Boundary terms in a cluster bound for the periodic Anderson model on the hexagonal close-packed lattice at n = 2

Spin-½ electrons move on an infinite three-dimensional lattice with sites A and B in each cell. Each site i also has a second orbital, labelled i′. Each cell's bonds, with the far end's cell offset in brackets, are of two types:
  α: A–B, B–A(1,0,0), B–A(0,1,0), B–A(0,0,1), B–A(1,0,1), B–A(0,1,1)
  β: A–A(1,0,0), B–B(1,0,0), A–A(0,1,0), B–B(0,1,0), A–A(1,−1,0), B–B(1,−1,0)
Each site has twelve bonds.

  H = −Σ_bonds t T_ij + Σ_sites [U₂ d_i′ + ε′ n_i′ − v T_ii′],

with T_ij = Σ_σ (c†_iσ c_jσ + h.c.), n_i = n_i↑ + n_i↓ and d_i = n_i↑ n_i↓. Here t = 1, U₂ = 4, ε′ = −2 and v = 2. There are n = 2 electrons per site, or 4 per cell, and e is the ground-state energy per site.

Take the cluster A000 B000 A010, with sites numbered 1 to 3 in that order. Sites are named by position, so B100 is site B of cell (1,0,0). Which equalities between the means of equivalent operators raise its lower bound on e most, starting from equal weights?

Bounds are rounded outwards (lower ones down, upper ones up). Gaps and percentages come from the printed numbers.

Averaging a ground state over the lattice's symmetries keeps its energy and gives equivalent terms equal means. All sites are equivalent. So if a cluster operator h has the same total coefficient, for each type of term, as one cell of H − μ Σ (n_i + n_i′), then 2e − 4μ = ⟨h⟩, which is at least the lowest level λ of h over all sectors of particle number and Sᶻ. Each bound has its own best μ, and a cluster's means refer to a mixture of the lowest states of h with the right density. The cluster has the bonds α 12 23, β 13. Equal weights give
  h = −(4/3)(T_11′ + T_22′ + T_33′) − 3(T_12 + T_23) − 6 T_13 + (8/3)(d_1′ + d_2′ + d_3′) − (4/3)(n_1′ + n_2′ + n_3′) − μ[(2/3)(n_1 + n_1′ + n_2 + n_2′ + n_3 + n_3′)],
and e ≥ −10.6310 at μ ≈ 0.21. The largest sector has 400 states. Some of the means that should agree are (uncertified)
  d_1′ 0.108, d_2′ 0.403;
  n_1′ 1.073, n_2′ 1.346;
  T_11′ 0.592, T_22′ 1.453;
  n_1 0.862, n_2 0.784.

Upper bounds come from trial states. Uncorrelated sites, filled at random so as to minimize just the on-site terms, have energy about −5.1231. A Hartree–Fock state with no appreciable local spins and about equal densities on all sites gives e ≤ −6.0871. Separate rods holding 1/3 of the bonds, in matrix-product states of bond dimension 50, give e ≤ −5.5892. A gap is the distance from a lower bound to −6.0871, relative to the energy −5.1231 + 6.0871 = 0.9640 gained over the uncorrelated sites.

If operators F and G are equivalent in the lattice, a multiple of F − G may be added to h, and the best one forces ⟨F⟩ = ⟨G⟩. Below, operators are averaged over the permutations generated by (1 3). We write S_i for the spin at i, X_ij = Σ_σ (c†_iσ c_jσ + h.c.) n_i,−σ, Y_ij = Σ_σ (c†_iσ c_jσ + h.c.)(n_i,−σ − n_j,−σ)² and S_ij = ½ c†_i σ c_j + h.c. (σ being the Pauli matrices). For the five types of operator whose means disagree most, among simple ones on up to three orbitals, imposing just the most violated relation gives
  T_22′ − T_11′, with mean 0.861: e ≥ −10.4485;
  Y_22′ − Y_11′, with mean 0.848: e ≥ −10.4464;
  n_1 T_22′ − n_2 T_11′, with mean 0.829: e ≥ −10.4239;
  n_1′ T_22′ − n_2′ T_11′, with mean 0.773: e ≥ −10.4952;
  X_2′2 − X_1′1, with mean 0.718: e ≥ −10.5264.
Each step below makes such trials and keeps the best, reoptimizing all coefficients. An arrow is a translation, and ~ another symmetry.
step | F | G | their sites | ⟨F⟩, ⟨G⟩ before | both after | lower bound | its rise as a share of the starting gap
1 | n_1 T_22′ | n_2 T_11′ | A000 B000 ~ B000 A000 | 1.331, 0.502 | 0.760 | −10.4239 | 4.6%
2 | T_12′ | T_1′2 | A000 B000 ~ A000 B000 | −0.184, −0.380 | −0.302 | −10.3828 | 0.9%
3 | S_1·S_1′ | S_2·S_2′ | A000 ~ B000 | −0.097, −0.242 | −0.100 | −10.3324 | 1.1%
4 | T_22′ | T_11′ | B000 ~ A000 | 0.914, 0.819 | 0.838 | −10.3283 | 0.1%
5 | n_1 n_1′ n_2′ | n_1′ n_2 n_2′ | A000 B000 ~ A000 B000 | 1.030, 0.915 | 1.028 | −10.3141 | 0.3%
6 | S_2′·S_1′2 | S_1′·S_12′ | B000 A000 ~ A000 B000 | 0.171, 0.138 | 0.133 | −10.3112 | 0.1%
7 | X_1′2′ | X_2′1′ | A000 B000 ~ B000 A000 | −0.356, −0.389 | −0.369 | −10.3103 | 0.02%

At step 2 the largest mismatch, 0.232 between n_1′ T_12 and n_2′ T_12, would have gained 0.0224, against 0.0411 for the one kept. Steps 1, 2, 3, 5, 6 and 7 bring in operators that h did not contain. Rounded to three decimals, the final certificate, at μ = 1.151, adds to h
  0.208(n_1 T_22′ − n_2 T_11′) + 0.664(T_12′ − T_1′2) + 0.898(S_1·S_1′ − S_2·S_2′) + 0.661(T_22′ − T_11′) + 0.42(n_1 n_1′ n_2′ − n_1′ n_2 n_2′) + 0.29(S_2′·S_1′2 − S_1′·S_12′) + 0.116(X_1′2′ − X_2′1′).
With 0, 1, 2, … electrons the lowest levels are about 0.00, −9.36, −18.75, −21.19, −23.38, −25.224, −25.225, −25.225, −24.98, −23.76, −22.49, −15.86, −9.21. The proved minimum gives e ≥ [−25.2246 + 1.151 × 4]/2 = −10.3103.

Optimizing the weights of H's terms imposes 4 relations and gives −10.3304. Whole families (on any orbitals, primed or not), with P_ij = c†_i↑ c†_i↓ c_j↓ c_j↑ + h.c. and R_kij = c†_k↑ c†_k↓ (c_i↓ c_j↑ + c_j↓ c_i↑) + h.c., add to that:
family | more relations | lower bound | share of that gap closed
+ T_ij | 1 | −10.3134 | 0.4%
+ n_k T_ij | 6 | −10.3139 | 0.4%
+ Y_ij | 2 | −10.3184 | 0.3%
+ X_ij | 6 | −10.3200 | 0.2%
+ S_k·S_ij | 6 | −10.3201 | 0.2%
+ d_k T_ij | 6 | −10.3215 | 0.2%
+ R_kij | 6 | −10.3215 | 0.2%
+ n_k S_i·S_j | 6 | −10.3245 | 0.1%
+ n_i d_j | 6 | −10.3276 | 0.1%
+ S_i·S_j | 2 | −10.3278 | 0.1%
+ d_k S_i·S_j | 6 | −10.3280 | 0.1%
+ the families on up to two orbitals together | 24 | −10.3015 | 0.7%
+ the families on up to three orbitals together | 62 | −10.2963 | 0.8%
The first eight families' largest mismatches at the optimized weights are T_12′ −0.205 against T_1′2 −0.365; n_1′ T_12′ −0.141 against n_2′ T_1′2 −0.330; Y_12′ −0.113 against Y_1′2 −0.183; X_2′1′ −0.417 against X_1′2′ −0.538; S_2·S_11′ 0.071 against S_1·S_22′ 0.043; d_1′ T_12′ 0.044 against d_2′ T_1′2 −0.010; R_1′22′ 0.062 against R_2′11′ −0.0002; n_2′ S_1·S_1′ −0.098 against n_1′ S_2·S_2′ −0.126.
The families P_ij, n_k n_i n_j, d_i, d_i d_j and n_i n_j, with nine relations in all, gain next to nothing alone and have no row. The last row took 2 s from a warm start, and the seven chosen relations reach 96% of its gain over their starting point.

The gap 4.2092 of the best bound splits among the terms of H by the difference of their uncertified means:
term | coefficient per site | mean in the bound | in the best trial state | part of the gap
d_i′ | 4 | 0.24199 | 0.27878 | 0.1472
n_i′ | −2 | 1.19921 | 1.05600 | 0.2864
T_ii′ | −2 | 0.83487 | 1.65850 | −1.6473
T_ij on α bonds | −3 | 1.06464 | 0.29551 | 2.3074
T_ij on β bonds | −3 | 1.33403 | 0.29559 | 3.1153
These approximate parts add up to 4.2090.

Result: −10.2963 ≤ e ≤ −6.0871, a gap of 437%. The lower bound comes from adding the families on up to three orbitals together, by a separate certificate that is not shown.